Casimir bounds for Cr₉ as a 9-site fragment of the body-centred cubic lattice

All 9 sites are Cr³⁺ (s = 3/2). H = Σ J Sᵢ·Sⱼ over 12 bonds (model values, cm⁻¹):
J = 4 on 1–3, 1–4, 1–5, 1–6, 2–5, 2–6, 3–7, 3–9, 4–8, 4–9, 5–9, 6–9
Bound E₀, the lowest of its 262,144 energies, by splitting H into solvable pieces.

Bounds are rounded outwards (lower ones down, upper ones up). Gaps, the slack and its shares come from the printed numbers.

If H is a sum of pieces, E₀ is at least the sum of their lowest eigenvalues. S(A) sums the spins on the sites A, so S(A)² = Σ s(s+1) + 2Σ Sᵢ·Sⱼ. Two such spins of sizes a and b, coupled to c (written a ⊗ b → c), have S(A)·S(B) = [c(c+1) − a(a+1) − b(b+1)]/2. Images are under the 8 symmetries generated by (3 4)(7 8), (5 6) and (1 9).

Minimizing each bond, E₀ ≥ −12×4×(3/2)×(3/2 + 1) = −180. That would need S₁·S(3,4,5,6) = −4×3.75 = −15, below its minimum −10.5.

A star is a site with some of its neighbours. A linear program shares the couplings among stars:
  4 S₃·S(1,7,9) ≥ −4×(3/2)×(9/2 + 1) = −33; likewise S₄·S(1,8,9)
  4 S₅·S(1,2,9) ≥ −4×(3/2)×(9/2 + 1) = −33; likewise S₆·S(1,2,9)
So E₀ ≥ −2×33 − 2×33 = −132. Bicliques such as S(1,9)·S(3,4,5,6) gain nothing.

Any state's mean energy bounds E₀ from above. A collinear state with 3, 4, 5, 6 down satisfies every bond and gives −12×9 = −108. In a coupled state Sᵢ acts as gᵢS(A) (projection theorem), with g = 1 at first. Joining A to B adds the energy K times the product S(A)·S(B), where K = Σ J gᵢgⱼ over the bonds between them:
  Align S(1,7,8,9) to 6: g = 1/4.
  Align S(3,4) to 3: g = 1/2.
  Align S(5,6) to 3: g = 1/2.
  S(1,7,8,9) with S(3,4), 6 ⊗ 3 → 3: product (12 − 42 − 12)/2 = −21, K = 6×4×(1/4)×(1/2) = 3, energy −63; g scales by (42 − 21)/12 = 7/4 and −3/4.
  S(1,3,4,7,8,9) with S₂, 3 ⊗ 3/2 → 9/2: product (24.75 − 12 − 3.75)/2 = 4.5, K = 0, energy 0; g scales by (12 + 4.5)/24.75 = 2/3 and 1/3.
  S(1,2,3,4,7,8,9) with S(5,6), 9/2 ⊗ 3 → 3/2: product (3.75 − 24.75 − 12)/2 = −16.5, K = 4×4×(7/24)×(1/2) + 2×4×(1/3)×(1/2) = 11/3, energy −60.5.
So E₀ ≤ −63 − 60.5 = −123.5, with S = 3/2.

method | certified E₀ | relative gap to −127.62
12 bonds | ≥ −180.00 | 41%
+ 39 stars | ≥ −132.00 | 3.4%
+ 14 bicliques | ≥ −132.00 | 3.4%
+ mixtures of S(A)², S(B)², S(A)·S(B) (0.2 s) | ≥ −132.00 | 3.4%
SDP, ⟨O†O⟩ ≥ 0 for O linear in the spins (15 moments, <0.1 s) | ≥ −180.01 | 41%
SDP, O quadratic (198 moments, 0.1 s) | ≥ −127.93 | 0.24%
collinear | ≤ −108.00 | 15%
coupled | ≤ −123.50 | 3.2%
matrix-product state (57 multiplets kept, S = 3/2, 0.7 s) | ≤ −127.62 | 0

Uncertified ⟨Sᵢ·Sⱼ⟩, averaged over images, in the matrix-product state (coupled state in brackets): −2.49 (−2.63) on 1–3, −2.58 (−2.41) on 1–5, −2.85 (−2.75) on 2–5, −2.96 (−2.63) on 3–7. The last split's slack, −127.62 + 132 = 4.38, divides among its pieces by how far their means in that state (from unrounded correlations) exceed their minima:
piece | mean | minimum | share with images
4 S₃·S(1,7,9) | −31.74 | −33 | 58%
4 S₅·S(1,2,9) | −32.07 | −33 | 42%